Ten quantum particles joined as a tree with five leaves: bounds from springs

Ten distinguishable particles of mass 1 move in the three-dimensional continuum at zero total momentum. They are bonded along 1–2, 1–3, 1–6, 2–7, 3–4, 3–5, 7–8, 8–9, 8–10, and H = Σpᵢ²/2mᵢ + Σ_bonds v(r), with ħ = 1. Bound the ground-state energy E for v = ln r and v = r⁶.

Bounds are rounded outwards (lower ones down, upper ones up), and the constants in their formulas in the safe direction. Percentages come from the printed numbers.

If the kinetic energy is at least Σap², with each p conjugate to its bond, then E is at least the sum of the lowest levels e(a) of ap² + v. The naive split divides each particle's 1/2m equally among its bonds. Any springs kr²/2 on the bonds give a split that wastes nothing: if their ground state has ⟨r²⟩ = (3/2)D on a bond, then a = kD²/2 and p = Σₗ⟨rₗ·r⟩pₗ/⟨r²⟩ (optimized Hall–Post). In the tables D, a and e are rounded down in turn, and sums count each bond of a row. For k = 1 the normal modes' z = ω² solve (z − 1)³(z³ − 8z² + 16z − 2)(z³ − 7z² + 13z − 5) = 0, and are 0.134, 0.519, 1, 1, 1, 2.31, 3.21, 4.17, 4.66, so Σω = ΣD ≈ 11.60.
bonds | naive a | D | a
1–2 | 1/6 + 1/4 = 5/12 | 1.23733 | 0.76549
1–3 | 1/6 + 1/6 = 1/3 | 1.20887 | 0.73068
1–6 | 1/6 + 1/2 = 2/3 | 1.32356 | 0.87590
2–7 | 1/4 + 1/4 = 1/2 | 1.27068 | 0.80731
3–4, 3–5 | 1/6 + 1/2 = 2/3 | 1.32645 | 0.87973
7–8 | 1/4 + 1/6 = 5/12 | 1.24816 | 0.77895
8–9, 8–10 | 1/6 + 1/2 = 2/3 | 1.32817 | 0.88201

For v = ln r, scaling gives e(a) ≥ 1.04433 + (ln a)/2. The best springs obey k ∝ 1/D, solved by iteration (0.1 s) and rounded.
bond | naive e | e at k = 1 | tuned k | D | a | e
1–2 | 0.6065 | 0.91071 | 0.97 | 1.26016 | 0.77018 | 0.91376
1–3 | 0.4950 | 0.88744 | 1 | 1.22076 | 0.74512 | 0.89722
1–6 | 0.8415 | 0.97807 | 0.86 | 1.42083 | 0.86806 | 0.97358
2–7 | 0.6977 | 0.93730 | 0.93 | 1.31524 | 0.80438 | 0.93548
3–4 (×2) | 0.8415 | 0.98025 | 0.85 | 1.43426 | 0.87426 | 0.97714
7–8 | 0.6065 | 0.91942 | 0.95 | 1.28626 | 0.78587 | 0.92384
8–9 (×2) | 0.8415 | 0.98155 | 0.85 | 1.43767 | 0.87843 | 0.97952
Summing over bonds gives E ≥ 6.6132 (naive), 8.55654 (k = 1) and 8.55720 (tuned k). Parabolas α + 0.298 kr²/2 that touch v lie above it, so envelope theory gives Σα + (3/2)Σω ≤ 1.4256 + 16.4888 × √0.298, and E ≤ 10.4268. A Gaussian with variances sD has ⟨H⟩ ≤ 4.1222/s + 4.5 ln s + 4.6610, so E ≤ 8.7664 at s = 0.916. Write it as exp(−ρ²/4s). Any function of this hyperradius ρ sees at most −0.61070∇² + 9 ln ρ − 10.001 in 27 dimensions, the operator that reproduces those terms, so E ≤ 8.7390. On a tree, a product of two-body ground states has no cross terms, so E ≤ 9 e(1) ≤ 9.3991, as e(1) ≤ 1.04434.
Thus 8.55720 ≤ E ≤ 8.7390. Relative to ⟨T⟩ = 4.5, the three splits fall short by 47%, 4.1% and 4.0%, and the envelope misses by 38%. Tuning the springs closes under 1% of the gap left at k = 1.

For v = r⁶, scaling gives e(a) ≥ 4.33859 a^(3/4). The best springs obey k ∝ D², solved by iteration (0.1 s) and rounded.
bond | naive e | e at k = 1 | tuned k | D | a | e
1–2 | 2.250 | 3.5506 | 0.93 | 1.28082 | 0.76283 | 3.5413
1–3 | 1.903 | 3.4288 | 0.9 | 1.26532 | 0.72046 | 3.3927
1–6 | 3.200 | 3.9281 | 1 | 1.32738 | 0.88096 | 3.9451
2–7 | 2.579 | 3.6951 | 0.96 | 1.29903 | 0.80998 | 3.7042
3–4 (×2) | 3.200 | 3.9410 | 1 | 1.32895 | 0.88305 | 3.9521
7–8 | 2.250 | 3.5973 | 0.94 | 1.28381 | 0.77463 | 3.5823
8–9 (×2) | 3.200 | 3.9486 | 1 | 1.32961 | 0.88393 | 3.9551
Summing over bonds gives E ≥ 24.982 (naive), 33.9791 (k = 1) and 33.9800 (tuned k). Parabolas α + 4.88 kr²/2 that touch v lie below it, so envelope theory gives Σα + (3/2)Σω ≥ −12.621 + 17.142 × √4.88, and E ≥ 25.246. A Gaussian with variances sD has ⟨H⟩ ≤ 4.2857/s + 2117.8 s³, so E ≤ 35.458 at s = 0.161. Functions of its hyperradius see at most −0.63492∇² + 0.087250 ρ⁶ in 27 dimensions, so E ≤ 35.157. On a tree, a product of two-body ground states has no cross terms, so E ≤ 9 e(1) ≤ 39.048, as e(1) ≤ 4.3386.
Thus 33.9800 ≤ E ≤ 35.157. Relative to the best upper bound, the three splits fall short by 29%, 3.4% and 3.3%, and the envelope misses by 28%. Tuning the springs closes under 1% of the gap left at k = 1.